A sum of squares for spinless fermions on a star with three arms

The c are fermion operators, and n = c†c. There are N particles. Enclose the lowest eigenvalue E₀ of
  H = n₁n₂ + n₁n₃ + n₁n₄ − (c†₁c₂ + c†₁c₃ + c†₁c₄ + h.c.); N = 2

The aim is to write the energy as a constant plus squares A†A, whose means cannot be negative. H is unchanged by complex conjugation and the site permutations (2 3 4) and (2 3). Average the ground state over the group that these generate, and write ≃ between operators that then have equal means. Then H ≃ −6c†₁c₂ + 3n₁n₂. Take
  A₁ = 3c₁ − 2c₂ − 2c₃ − c₄ − n₁c₄ + 3n₄c₁
    A₁†A₁ = 9n₁ + 4n₂ + 4n₃ + n₄ + 30n₁n₄ − (6c†₁c₂ + 6c†₁c₃ + 3c†₁c₄ − 4c†₂c₃ − 2c†₂c₄ − 2c†₃c₄ − 2n₁c†₂c₄ − 2n₁c†₃c₄ + 6n₄c†₁c₂ + 6n₄c†₁c₃ + h.c.) ≃ 9n₁ + 9n₂ − 30c†₁c₂ + 16c†₂c₃ + 30n₁n₂ + 8n₁c†₂c₃ − 24n₂c†₁c₃
  A₂ = 11c†₁ + 4c†₂ + 4c†₃ + 4c†₄ − n₁c†₂ + 3n₁c†₃ + n₁c†₄ − 6n₂c†₁
    A₂†A₂ = 169 − 86n₁ − 112n₂ − 16n₃ − 16n₄ + 103n₁n₂ − 33n₁n₃ − 9n₁n₄ − (15c†₁c₂ + 77c†₁c₃ + 55c†₁c₄ + 16c†₂c₃ + 16c†₂c₄ + 16c†₃c₄ + 5n₁c†₂c₃ − n₁c†₂c₄ + 19n₁c†₃c₄ − 42n₂c†₁c₃ − 30n₂c†₁c₄ + h.c.) ≃ 169 − 86n₁ − 144n₂ − 294c†₁c₂ − 96c†₂c₃ + 61n₁n₂ − 46n₁c†₂c₃ + 144n₂c†₁c₃
  (Σn − 2) ≃ −2 + n₁ + 3n₂, whose mean is 0
Let W = 6A₁†A₁ + A₂†A₂ + 30(Σn − 2), and compare it with the energy term by term:
operator | coefficient in W | in 80H
c†₁c₂ | 6·(−30) − 294 = −474 | −480
n₁n₂ | 6·30 + 61 = 241 | 240
n₁ | 6·9 − 86 + 30 = −2 | 0
n₂ | 6·9 − 144 + 30·3 = 0 | 0
c†₂c₃ | 6·16 − 96 = 0 | 0
n₂c†₁c₃ | 6·(−24) + 144 = 0 | 0
n₁c†₂c₃ | 6·8 − 46 = 2 | 0
1 | 169 + 30·(−2) = 109 | 0
So 80H ≃ W − 109 + 2n₁ − 6c†₁c₂ − n₁n₂ − 2n₁c†₂c₃. As ⟨W⟩ ≥ 0 and products of n's have means in [0, 1] and the other terms in [−½, ½], E₀ ≥ (−109 − 3 − 1 − 1)/80 = −1.425.

For an upper bound, take the state (unnormalized; a ket lists its sites' occupations, and its own creation operators stand in the order of those sites):
  3|1100⟩ − 2|1010⟩ − |1001⟩ − 4|0110⟩ − 3|0101⟩ + |0011⟩ on sites 1, 2, 3 and 4, with ⟨c†₁c₂⟩ = ⟨c†₁c₃⟩ = ⟨c†₁c₄⟩ = 11/40, ⟨n₁n₂⟩ = 9/40, ⟨n₁n₃⟩ = 1/10, ⟨n₁n₄⟩ = 1/40
This gives −6·(11/40) = −33/20 from the hopping and 9/40 + 1/10 + 1/40 = 7/20 from the interaction. So ⟨H⟩ = −13/10 = −1.3.

Hence −1.425 ≤ E₀ ≤ −1.3, a gap of 7.6% of the energy that the trial state gains by hopping (1.65). Numerically (uncertified) E₀ ≈ −1.3028, so the lower bound has 98% of the slack. Of the unrounded lower bound's slack in the ground state, in shares rounded to add up, the squares in turn hold 24%, 35%, and the leftover terms 41%.